Mean-field theory and entanglement in the transverse-field Ising model on a graph of five sites and seven bonds

Each site has a spin ½ with Pauli matrices X, Y, Z, and a string is a product of these. Is the lowest energy of a product of single-site states also a lower bound on the lowest eigenvalue E₀?
  (a) H = 4Z₁Z₂ + 2Z₁Z₃ + 2Z₁Z₄ + 4Z₂Z₅ + 3Z₃Z₄ + 2Z₃Z₅ + 2Z₄Z₅ − 5X₁ − 5X₂ − 5X₃ − 5X₄ − 5X₅
  (b) H = −2Z₁Z₂ − Z₁Z₃ − Z₁Z₄ − 2Z₂Z₅ − 2Z₃Z₄ − 2Z₃Z₅ − 2Z₄Z₅ − 3X₁ − 3X₂ − 4X₃ − 4X₄ − 4X₅

Bounds are rounded outwards (lower ones down, upper ones up). Percentages come from the rounded numbers as printed.

(a) Such a product, with Bloch vectors (xᵢ, yᵢ, zᵢ), has the energy E = 4z₁z₂ + 2z₁z₃ + 2z₁z₄ + 4z₂z₅ + 3z₃z₄ + 2z₃z₅ + 2z₄z₅ − 5x₁ − 5x₂ − 5x₃ − 5x₄ − 5x₅. Each vector has length at most 1, so with one Lagrange multiplier for each site,
  L = 7(x₁² + z₁²) + 8(x₂² + z₂²) + 6(x₃² + z₃²) + 6(x₄² + z₄²) + 7(x₅² + z₅²) ≤ 34,
and completing the squares gives
  2E + L + 3125/168 = (1/6)(6x₃ − 5)² + (1/6)(6x₄ − 5)² + (1/7)(7x₁ − 5)² + (1/7)(7x₅ − 5)² + (1/8)(8x₂ − 5)² + 2(z₁ + 2z₂ + z₅)² + (1/5)(5z₁ + 2z₃ + 2z₄ − 2z₅)² + (7/15)(2z₃ + 2z₄ + 3z₅)² + (1/30)(10z₃ + z₄)² + (33/10)z₄².
So every product of single-site states, and every mixture of them, has E ≥ −(34 + 3125/168)/2 = −8837/336 ≥ −26.3006.

Now allow entanglement, and take these blocks side by side (unnormalized, with Z = 1 on ↑):
  3|↑↑↑⟩ + 4|↑↑↓⟩ + 6|↑↓↑⟩ + 4|↑↓↓⟩ + 4|↓↑↑⟩ + 6|↓↑↓⟩ + 4|↓↓↑⟩ + 3|↓↓↓⟩ on sites 1, 2 and 5, with ⟨X₁⟩ = ⟨X₅⟩ = 72/77, ⟨Z₁⟩ = ⟨Z₅⟩ = 0, ⟨X₂⟩ = 68/77, ⟨Z₁Z₂⟩ = ⟨Z₂Z₅⟩ = −27/77
  3|↑↑⟩ + 4|↑↓⟩ + 4|↓↑⟩ + 3|↓↓⟩ on sites 3 and 4, with ⟨X₃⟩ = ⟨X₄⟩ = 24/25, ⟨Z₃⟩ = ⟨Z₄⟩ = 0, ⟨Z₃Z₄⟩ = −7/25
A term's mean is the product of its parts' means in the blocks. This gives ⟨H⟩ = 4·(−27/77) + 4·(−27/77) + 3·(−7/25) − 5·(72/77) − 5·(68/77) − 5·(24/25) − 5·(24/25) − 5·(72/77) = −4727/175 ≤ −27.0114. That is 2.7% deeper than the bound on products. So mean-field theory gives no lower bound, and every ground state is entangled.

On any set of mutually anticommuting strings P, Σ⟨P⟩² ≤ 1, because the operator Σ⟨P⟩P has the mean Σ⟨P⟩² and squares to that same number. These inequalities can be added with weights. The weighted sets
  1 × {Z₁Z₂, X₁}
  1 × {Z₁Z₂, X₂}
  1 × {Z₁Z₃, X₁}
  1 × {Z₁Z₄, X₄}
  2 × {Z₃Z₄, X₃}
  1 × {Z₂Z₅, X₂}
  1 × {Z₂Z₅, X₅}
  1 × {Z₃Z₅, X₅}
  1 × {Z₄Z₅, X₄}
add up to 2⟨Z₁Z₂⟩² + ⟨Z₁Z₃⟩² + ⟨Z₁Z₄⟩² + 2⟨Z₂Z₅⟩² + 2⟨Z₃Z₄⟩² + ⟨Z₃Z₅⟩² + ⟨Z₄Z₅⟩² + 2⟨X₁⟩² + 2⟨X₂⟩² + 2⟨X₃⟩² + 2⟨X₄⟩² + 2⟨X₅⟩² ≤ 10. By Cauchy–Schwarz, with each squared coupling divided by its coefficient in that sum,
  ⟨H⟩² ≤ 10·(16/2 + 4 + 4 + 16/2 + 9/2 + 4 + 4 + 25/2 + 25/2 + 25/2 + 25/2 + 25/2) = 990,
so all states have ⟨H⟩ ≥ −3√110 ≥ −31.4643.

Hence −31.4643 ≤ E₀ ≤ −27.0114, a gap of 16% of the trial energy's depth below the spectrum's mean (at 0). Numerically (uncertified) E₀ ≈ −27.7587, so the lower bound has 83% of the slack.

(b) Here E = −2z₁z₂ − z₁z₃ − z₁z₄ − 2z₂z₅ − 2z₃z₄ − 2z₃z₅ − 2z₄z₅ − 3x₁ − 3x₂ − 4x₃ − 4x₄ − 4x₅. With
  L = 4(x₁² + z₁²) + (13/3)(x₂² + z₂²) + (16/3)(x₃² + z₃²) + (16/3)(x₄² + z₄²) + (17/3)(x₅² + z₅²) ≤ 74/3,
we have
  2E + L + 11625/884 = (1/4)(4x₁ − 3)² + (1/3)(4x₃ − 3)² + (1/3)(4x₄ − 3)² + (1/39)(13x₂ − 9)² + (1/51)(17x₅ − 12)² + (1/39)(−6z₁ + 13z₂ − 6z₅)² + (1/48)(−3z₁ + 16z₃ − 6z₄ − 6z₅)² + (11/240)(−3z₁ + 10z₄ − 6z₅)² + (23/455)(7z₁ − 6z₅)² + (11/21)z₅².
So every product of single-site states has E ≥ −(74/3 + 11625/884)/2 ≥ −18.9086.

Now allow entanglement, and start from the state with X₁ = X₂ = X₃ = X₄ = X₅ = 1. With c = cos θ and s = sin θ, U = exp(iθG/2) has U†PU = cP + i·sPG if P anticommutes with G. Apply U in turn for
  G = Y₁Z₂, c₁ = 24/25, s₁ = 7/25
  G = Z₂Y₅, c₂ = 24/25, s₂ = 7/25
  G = Y₄Z₅, c₃ = 24/25, s₃ = 7/25
  G = Y₃Z₅, c₄ = 24/25, s₄ = 7/25
Only products of the fixed strings have nonzero means in the starting state, so ⟨Z₁Z₂⟩ = s₁ = 7/25, ⟨Z₁Z₃⟩ = s₁s₂s₄ = 343/15625, ⟨Z₁Z₄⟩ = s₁s₂s₃ = 343/15625, ⟨Z₂Z₅⟩ = s₂ = 7/25, ⟨Z₃Z₄⟩ = s₃s₄ = 49/625, ⟨Z₃Z₅⟩ = s₄ = 7/25, ⟨Z₄Z₅⟩ = s₃ = 7/25, ⟨X₁⟩ = c₁ = 24/25, ⟨X₂⟩ = c₁c₂ = 576/625, ⟨X₃⟩ = c₄ = 24/25, ⟨X₄⟩ = c₃ = 24/25, ⟨X₅⟩ = c₂c₃c₄ = 13824/15625. This gives ⟨H⟩ = −2·(7/25) − 343/15625 − 343/15625 − 2·(7/25) − 2·(49/625) − 2·(7/25) − 2·(7/25) − 3·(24/25) − 3·(576/625) − 4·(24/25) − 4·(24/25) − 4·(13824/15625) ≤ −19.3044. That is 2.1% deeper than the bound on products, so the ground state is entangled.

The weighted sets
  3 × {Z₁Z₂, X₁}
  3 × {Z₁Z₂, X₂}
  3 × {Z₁Z₃, X₁}
  3 × {Z₁Z₄, X₄}
  6 × {Z₃Z₄, X₃}
  3 × {Z₂Z₅, X₂}
  3 × {Z₂Z₅, X₅}
  2 × {Z₃Z₅, X₃}
  4 × {Z₃Z₅, X₅}
  5 × {Z₄Z₅, X₄}
  1 × {Z₄Z₅, X₅}
add up to 6⟨Z₁Z₂⟩² + 3⟨Z₁Z₃⟩² + 3⟨Z₁Z₄⟩² + 6⟨Z₂Z₅⟩² + 6⟨Z₃Z₄⟩² + 6⟨Z₃Z₅⟩² + 6⟨Z₄Z₅⟩² + 6⟨X₁⟩² + 6⟨X₂⟩² + 8⟨X₃⟩² + 8⟨X₄⟩² + 8⟨X₅⟩² ≤ 36. By Cauchy–Schwarz,
  ⟨H⟩² ≤ 36·(4/6 + 1/3 + 1/3 + 4/6 + 4/6 + 4/6 + 4/6 + 9/6 + 9/6 + 16/8 + 16/8 + 16/8) = 468,
so all states have ⟨H⟩ ≥ −6√13 ≥ −21.6334.

Hence −21.6334 ≤ E₀ ≤ −19.3044, a gap of 12% of the trial energy's depth below the spectrum's mean (at 0). Numerically E₀ ≈ −19.9913, so the lower bound has 71% of the slack.